Josephson array at offset charge 1/2 on the honeycomb bilayer: moment bootstrap

On the infinite honeycomb bilayer (one layer directly above the other), each site has a phase θ and an integer charge n = −i∂/∂θ. A site has 3 in-plane bonds and 1 interlayer bond. With ν = n − 1/2 and θ_ij = θ_i − θ_j,
H = ½ Σ ν_i² + (1/6) Σ_⟨ij⟩ ν_i ν_j − 0.2 Σ_in-plane cos θ_ij − 0.4 Σ_interlayer cos θ_ij.
Bound the ground-state energy per site, e.

Bounds and proved ranges are rounded outwards (lower ends down, upper ends up). Gaps come from the rounded bounds.

A first lower bound is an uncertainty relation. Let C + iS = 0.2 Σ_in-plane exp i(θ − θ_j) + 0.4 exp i(θ − θ_interlayer) around a site, so that C² + S² ≤ 1. For A = ν − iS, A†A ≥ 0 reads ν² ≥ C − S². Using 2ν_i ν_j ≥ −ν_i² − ν_j², a site's energy is at least (1/6)ν² − ½C ≥ (1/6)C² − (1/3)C − 1/6, so e ≥ −1/3. Using instead ν² ≥ 1/4 and C ≤ 1 gives −11/24.

Trial states give the upper bounds −0.067 from a mean-field product with ⟨n⟩ = 0.50 and |⟨exp iθ⟩| = 0.71; −0.092 from a product of clusters of 4 sites.

The bootstrap works with the moments of a large periodic lattice's ground state, which stays a ground state when averaged over the space group, complex conjugation, the global phase and (θ, ν) → (−θ, −ν). Let 1 be a neighbour of site 0 across an in-plane bond and 2 be a neighbour across an interlayer bond, and average over the choices. Products are Weyl-ordered. Then
e = ½⟨ν²⟩ + ¼⟨ν₀ν₁⟩ + (1/12)⟨ν₀ν₂⟩ − 0.3⟨cos(θ₀ − θ₁)⟩ − 0.2⟨cos(θ₀ − θ₂)⟩.
Minimizing this under constraints that the ground state obeys gives a lower bound. For any operators O, the matrix ⟨O†O′⟩ is positive (positivity), and ⟨[H, O]⟩ = 0 (stationarity). As no O can lower the energy, the matrix G(O, O′) = ½⟨O†[H, O′] + O′†[H, O]⟩ is positive too (stability). For example,
G(ν, ν) = 0.3⟨cos(θ₀ − θ₁)⟩ + 0.2⟨cos(θ₀ − θ₂)⟩
G(exp(iθ), exp(iθ)) = 1/2

The first rung is positivity for the operators 1, ν₀, and ν_j and exp ±iθ_0j for the 4 neighbours j of site 0. Later rungs add stationarity and stability, which grow with the moments in use, and these groups of operators (not counting any that the first rung has):
phases (29 operators): exp iθ within three steps
far (33 operators): ν and exp iθ_ij on bonds with an end within one step
two-step (30 operators): exp iθ_ik for two-step paths ijk that contain site 0
doubles (44 operators): exp 2iθ_ij on bonds at site 0, and exp ±i(θ_ji + θ_jk) for paths ijk that contain site 0
kicks (26 operators): exp iθ_i times 1, ν_i, ν_j or exp iθ_ij on the same bonds
currents (16 operators): ν_i exp ±iθ_ij there
integers: ⟨O†N(N − 1)O′⟩ is positive for phase factors O, as N = n₀ or n₀ + n_j is a whole number
Each dual certificate is checked in interval arithmetic. Its residual is controlled by a priori bounds from ⟨ν²⟩ ≤ 4.3, which holds because e is at most the energy of n = 0.

Each row keeps the earlier constraints. Where there was a choice, the first column shows the gap that each candidate would leave, and the best was taken. Gaps to −0.092 are relative to the best trial state's gain over the state n = 0, which is 5/24 + 0.092 ≈ 0.300.
gap if added | added | moments | largest matrix | e ≥ | gap | seconds (other candidates excluded)
– | first rung | 13 | 14 | −0.208 | 39% | 0.02
phases 39%, far 34%, two-step 31%, doubles 26%, kicks 24%, currents 25%, integers 38%, stationarity 39%, stability 39% | kicks | 40 | 26 | −0.165 | 24% | 0.02
phases 21%, far 22%, two-step 23%, doubles 24%, currents 24%, integers 24%, stationarity 24%, stability 22% | phases | 79 | 50 | −0.155 | 21% | 0.04
far 20%, two-step 21%, doubles 21%, currents 21%, integers 21%, stationarity 21%, stability 20% | stability | 546 | 50 | −0.152 | 20% | 0.4
far 20%, two-step 20%, doubles 20%, currents 20%, integers 20%, stationarity 20% | far | 601 | 50 | −0.151 | 20% | 0.5
two-step 19%, doubles 19%, currents 18%, integers 20%, stationarity 19% | currents | 608 | 63 | −0.147 | 18% | 0.6
two-step 18%, doubles 16%, integers 17%, stationarity 17% | doubles | 1045 | 107 | −0.141 | 16% | 2
two-step 16%, integers 15%, stationarity 15% | stationarity | 1045 | 107 | −0.138 | 15% | 1
two-step 15%, integers 15% | integers | 1048 | 107 | −0.136 | 15% | 2
– | two-step | 1228 | 137 | −0.134 | 14% | 3
The last rung has 74 stationarity equations. Its gap is 16% without currents, 16% without far, 15% without doubles, 15% without integers, 15% without two-step, 15% without stationarity and still 14% without any one of stability, phases or kicks.

Some optimal moments of the first and last rungs follow. They are uncertified, and quantities at an optimum use their unrounded values. Extremizing a moment on the last rung, with the energy held below the best trial state's, proves a range for it. A dash marks a first-rung moment that isn't in e.
moment | first rung | last rung | proved range
⟨ν²⟩ | 0.23 | 0.37 | 0.28 to 0.66
⟨cos(θ₀ − θ₁)⟩ | 0.60 | 0.55 | 0.27 to 0.65
⟨cos(θ₀ − θ₂)⟩ | 0.62 | 0.60 | 0.31 to 0.69
⟨ν₀ν₁⟩ | −0.05 | −0.09 | −0.36 to 0.02
⟨cos(2θ₀ − 2θ₁)⟩ | – | 0.08 | −0.13 to 0.24
In all, −0.134 ≤ e ≤ −0.092. Fitted to the last rung's moments, the operator A ≈ ν₀ − 0.3i Σ_in-plane sin θ_0j − 0.46i Σ_interlayer sin θ_0j + 0.062i Σ_in-plane sin 2θ_0j + 0.1i Σ_interlayer sin 2θ_0j has ⟨A†A⟩ = 0.014 before rounding, against 0.37 for its first term alone, so its square is a nearly tight constraint.

With kicks, phases, stability, far and currents added, at other Josephson couplings:
factor | e ≥ | trial state's e | ⟨ν²⟩
1/4 | −0.007 | 0.038 | 0.004 to 0.33
1/2 | −0.035 | 0.024 | 0.01 to 0.55
2 | −0.458 | −0.396 | 0.33 to 1.04
4 | −1.196 | −1.121 | 0.64 to 1.36